Casimir inequalities for a spin-(1, ½, ½) Heisenberg strip with three sites, five squares and two hexagons per cell

Each cell n ∈ ℤ has spins aₙ, bₙ and cₙ of lengths 1, ½ and ½ (ħ = 1), and

H = Σₙ [aₙ·bₙ + aₙ·cₙ + aₙ·aₙ₊₁ + bₙ·cₙ₊₁ + cₙ·bₙ₊₁ + cₙ·aₙ₊₂].

Bound the ground-state energy per cell, e, in exact rationals by adding angular momenta.

Bounds and percentage ranges are rounded outwards (lower ends down, upper ends up). The gap and percentages come from the printed bounds.

Averaged over n, let x = ⟨aₙ·bₙ⟩, y = ⟨aₙ·cₙ⟩, z = ⟨aₙ·aₙ₊₁⟩, u = ⟨bₙ·cₙ₊₁⟩, v = ⟨cₙ·bₙ₊₁⟩ and w = ⟨cₙ·aₙ₊₂⟩, so that e = x + y + z + u + v + w. A block here is two groups of spins, with one coupling inside each and one between them. The pairs in a group of total length A add up to [A(A + 1) − Σs(s + 1)]/2, and groups of lengths A ≥ B have a scalar product in [−B(A + 1), AB]. A block's lowest level is a linear inequality on the means, and a linear program combines these.

Single bonds give x ≥ −1, y ≥ −1, z ≥ −2, u ≥ −3/4, v ≥ −3/4 and w ≥ −1, so e ≥ −1 − 1 − 2 − 3/4 − 3/4 − 1 = −13/2 = −6.5.

Blocks of three spins:
- b₁·(a₁ + c₂) ≥ −½×(3/2 + 1), so x + u ≥ −5/4 (the last optimum had −7/4).
- c₁·(a₁ + b₂) ≥ −½×(3/2 + 1), so y + v ≥ −5/4 (was −7/4).
- c₁·(a₁ + a₃) ≥ −½×(2 + 1), so y + w ≥ −3/2 (was −2).
- a₂·(a₁ + a₃) ≥ −1×(2 + 1), so z ≥ −3/2 (was −2).
- c₁·(b₂ + a₃) ≥ −½×(3/2 + 1), so v + w ≥ −5/4 (was −7/4).
Then e = (x + u) + (1/2)(y + v) + (1/2)(y + w) + z + (1/2)(v + w) ≥ −5/4 − 5/8 − 3/4 − 3/2 − 5/8 = −19/4 = −4.75. An optimal point is x = −3/4, y = −3/4, z = −3/2, u = −1/2, v = −1/2, w = −3/4.

Blocks of four spins:
- a₂·(a₁ + b₂ + a₃) ≥ −1×(5/2 + 1), so x + 2z ≥ −7/2 (was −15/4).
- b₂·(c₁ + a₂ + c₃) ≥ −½×(2 + 1), so x + u + v ≥ −3/2 (was −7/4).
- c₂·(b₁ + a₂ + a₄) ≥ −½×(5/2 + 1), so y + u + w ≥ −7/4 (was −2).
- c₁·(a₁ + b₂ + a₃) ≥ −½×(5/2 + 1), so y + v + w ≥ −7/4 (was −2).
Then e = (1/2)(x + 2z) + (1/2)(x + u + v) + (1/2)(y + u + w) + (1/2)(y + v + w) ≥ −7/4 − 3/4 − 7/8 − 7/8 = −17/4 = −4.25. An optimal point is x = −5/6, y = −5/6, z = −4/3, u = −1/3, v = −1/3, w = −7/12.

Blocks of five spins:
- a₂·(a₁ + b₂ + c₂ + a₃) ≥ −1×(3 + 1), so x + y + 2z ≥ −4 (was −13/3).
- a₃·(c₁ + a₂ + b₃ + c₃) ≥ −1×(5/2 + 1), so x + y + z + w ≥ −7/2 (was −43/12).
- a₃·(c₁ + a₂ + b₃ + a₄) ≥ −1×(3 + 1), so x + 2z + w ≥ −4 (was −49/12).
- c₂·(b₁ + a₂ + b₃ + a₄) ≥ −½×(3 + 1), so y + u + v + w ≥ −2 (was −25/12).
Then e = (1/5)(x + y + 2z) + (1/5)(x + y + z + w) + (1/5)(x + 2z + w) + (2/5)(x + u + v) + (3/5)(y + u + v + w) ≥ −4/5 − 7/10 − 4/5 − 3/5 − 6/5 = −41/10 = −4.1. An optimal point is x = −9/10, y = −7/10, z = −6/5, u = −7/20, v = −1/4, w = −7/10.

Blocks of six spins:
- a₃·(c₁ + a₂ + b₃ + c₃ + a₄) ≥ −1×(7/2 + 1), so x + y + 2z + w ≥ −9/2 (was −47/10).
Then e = (1/2)(x + y + 2z + w) + (1/2)(x + u + v) + (1/2)(y + u + v + w) ≥ −9/4 − 3/4 − 1 = −4. An optimal point is x = −1, y = −1/2, z = −1, u = −1/4, v = −1/4, w = −1.

All two-group blocks of up to six among nine consecutive spins (ordered a₁, b₁, c₁, a₂, …), with 24 unknowns, stay at −4.

From above, take products of blocks in which two groups at full length are coupled to their least total spin. The projection theorem gives the moments, and a bond between blocks has their product. Periods of 1, 2 and 3 cells were searched.
- Single spins, repeated every two cells: point a₁, b₂, c₂ up and b₁, c₁, a₂ down. Then x = −1/2, y = −1/2, z = −1, u = −1/4, v = −1/4 and w = −1/2, so e ≤ −3.
- Pairs: nothing lower was found.
- Up to four spins: nothing lower was found.

Numerically, locally translation-invariant density matrices on 9 spins certify e ≥ −3.881 (0.7 s for the best cluster tried), and a matrix-product state of bond dimension 32 certifies e ≤ −3.705 (2 s). The gap between the rational bounds −4 and −3 is 1.00, about 27% of |e| ≈ 3.705. By the numerical bounds, the rational lower bound's own error is 11 to 30% of that gap.

The matrix-product state has x = −0.673, y = −0.605, z = −1.178, u = −0.322, v = −0.346 and w = −0.583 (uncertified). Its excess over −4, which includes its own error, is the sum of each inequality's slack times its multiplier:

inequality | slack | multiplier | product
x + y + 2z + w ≥ −9/2 | 0.283 | 1/2 | 0.142
x + u + v ≥ −3/2 | 0.159 | 1/2 | 0.080
y + u + v + w ≥ −2 | 0.144 | 1/2 | 0.072

These products, from the rounded means, add up to 0.294.

With coupling J on the w bonds, e = x + y + z + u + v + Jw. Other blocks then matter too:
- c₂·(b₁ + a₂ + b₃) ≥ −½×(2 + 1), so y + u + v ≥ −3/2.

J | optimal x, y, z, u, v, w | e ≥
0 to 1 | −1/2, −1/2, −3/2, −3/4, −1/4, −1/2 | −7/2 − (1/2)J
1 to 4 | −1, −1/2, −1, −1/4, −1/4, −1 | −3 − J